Temple and Lehmann bounds for the Gaussian-screened Coulomb potential in two dimensions, |m| = 1

In the continuum in two dimensions, H = −½∇² + V(r) in atomic units, with V(r) = −e^(−0.001r²)/r. Bound the lowest level E with |m| = 1, using N-term polynomials in r times r^(3/2) e^(−0.7r) or in r² times r^(3/2) e^(−0.1r²) as reduced radial functions. Errors are relative to the binding energy.

Bounds are rounded outwards (lower ones down, upper ones up), and Temple's parameter ρ is rounded down. Errors and the gap come from the printed numbers.

Temple's bound, E ≥ ⟨H⟩ − σ²/(ρ − ⟨H⟩) with σ² = ⟨H²⟩ − ⟨H⟩², follows from (H − E)(H − ρ) ≥ 0. It needs a ρ above ⟨H⟩ and no higher than the rest of this sector's spectrum. Interval arithmetic shows V ≥ −1/r. That Coulomb potential, a constant plus ½[−b/r] with b = 2, adds ½[−b²/(2n + 3)²] to that constant for n nodes. It therefore has its second level at ½[−(2/5)²] ≈ −0.0800, so take ρ = −0.08. For reference, node counting gives −0.219258990 < E < −0.219258989. The tables give the N-term Ritz upper bound, that state's variance and Temple bound, and Lehmann's lower bound. Brackets give errors from the middle of the node count's interval.

For u = r^(3/2) e^(−0.7r), Hu/u = 1.05/r − 0.245 − e^(−0.001r²)/r. ⟨1/r⟩ = 7/15 ≈ 0.4666667 and ⟨e^(−0.001r²)/r⟩ ≈ 0.4638312, so ⟨H⟩ ≈ −0.2188312. The square is 1.1025/r² − 0.5145/r + 0.060025 − 2.1e^(−0.001r²)/r² + 0.49e^(−0.001r²)/r + e^(−0.002r²)/r², so ⟨H²⟩ ≈ 0.36015000 − 0.24010000 + 0.06002500 − 0.68391064 + 0.22727728 + 0.32468679 ≈ 0.0481284 and σ² ≈ 0.0002413. Temple subtracts 0.0002413/0.1388 ≈ 0.001738.
With u normalized and ru added, the matrices of 1, H and H² are S ≈ [[1, 2.85714], [2.85714, 10.2041]], H ≈ [[−0.218831, −0.639904], [−0.639904, −1.81403]] and G ≈ [[0.0481284, 0.135871], [0.135871, 0.530721]]. From the unrounded entries, Ritz's equation is λ² + 0.191297865λ − 0.00613062954 ≈ 0. Lehmann's bound, the best Temple bound in the span, is the root below ρ of det(G − ρH − λ(H − ρS)), here λ² − 0.470044685λ − 0.151136215 ≈ 0.
N | Ritz | its σ² | its Temple bound | Lehmann
1 | −0.21883 (0.20%) | 0.000241 | −0.2206 (0.61%) | −0.2206 (0.61%)
2 | −0.21925859 (0.00018%) | 3.01×10⁻⁷ | −0.2192608 (0.00083%) | −0.21925920 (0.000096%)
3 | −0.2192589831 (2.9×10⁻⁶%) | 1.072×10⁻⁸ | −0.219259061 (0.000033%) | −0.2192589982 (4.0×10⁻⁶%)
At N = 3, the Ritz state's innermost 1% of probability carries 73% of σ², and its outermost 1% carries 5%. The node count's ρ = −0.072 would take Lehmann's bound to −0.2192589944 (2.2×10⁻⁶%).

For u = r^(3/2) e^(−0.1r²), Hu/u = 0.4 − 0.02r² − e^(−0.001r²)/r. ⟨r²⟩ = 10 and ⟨e^(−0.001r²)/r⟩ = 200√2010 √π/40401 ≈ 0.393379, so ⟨H⟩ ≈ −0.193379. The square is 0.16 − 0.016r² + 0.0004r⁴ − 0.8e^(−0.001r²)/r + 0.04r e^(−0.001r²) + e^(−0.002r²)/r², so ⟨H²⟩ ≈ 0.160000 − 0.160000 + 0.060000 − 0.314703 + 0.117426 + 0.198020 ≈ 0.060743 and σ² ≈ 0.02335. Temple subtracts 0.02335/0.1134 ≈ 0.2059.
Adding r²u gives S ≈ [[1, 10], [10, 150]], H ≈ [[−0.193379, −1.93566], [−1.93566, −16.5132]] and G ≈ [[0.0607433, 0.491545], [0.491545, 6.20215]]. From the unrounded entries, Ritz's equation is λ² + 0.136135λ − 0.0110697 ≈ 0. Lehmann's is λ² + 0.00899433λ − 0.138325 ≈ 0.
N | Ritz | its σ² | its Temple bound | Lehmann
1 | −0.193 (12%) | 0.0233 | −0.400 (82%) | −0.400 (82%)
2 | −0.193 (12%) | 0.0233 | −0.400 (82%) | −0.377 (72%)
3 | −0.2092 (4.6%) | 0.0190 | −0.357 (63%) | −0.305 (39%)
4 | −0.2099 (4.3%) | 0.01948 | −0.360 (64%) | −0.301 (37%)
6 | −0.2142 (2.3%) | 0.0174 | −0.344 (57%) | −0.276 (26%)
8 | −0.2160 (1.5%) | 0.0157 | −0.332 (51%) | −0.263 (20%)
At N = 8 (70 ms), the Ritz state's innermost 1% of probability carries 75% of σ², and its outermost 1% carries 1%.

With ρ = −0.08, the tables give at best −0.2192589982 ≤ E ≤ −0.2192589831, a gap of 6.9×10⁻⁶%.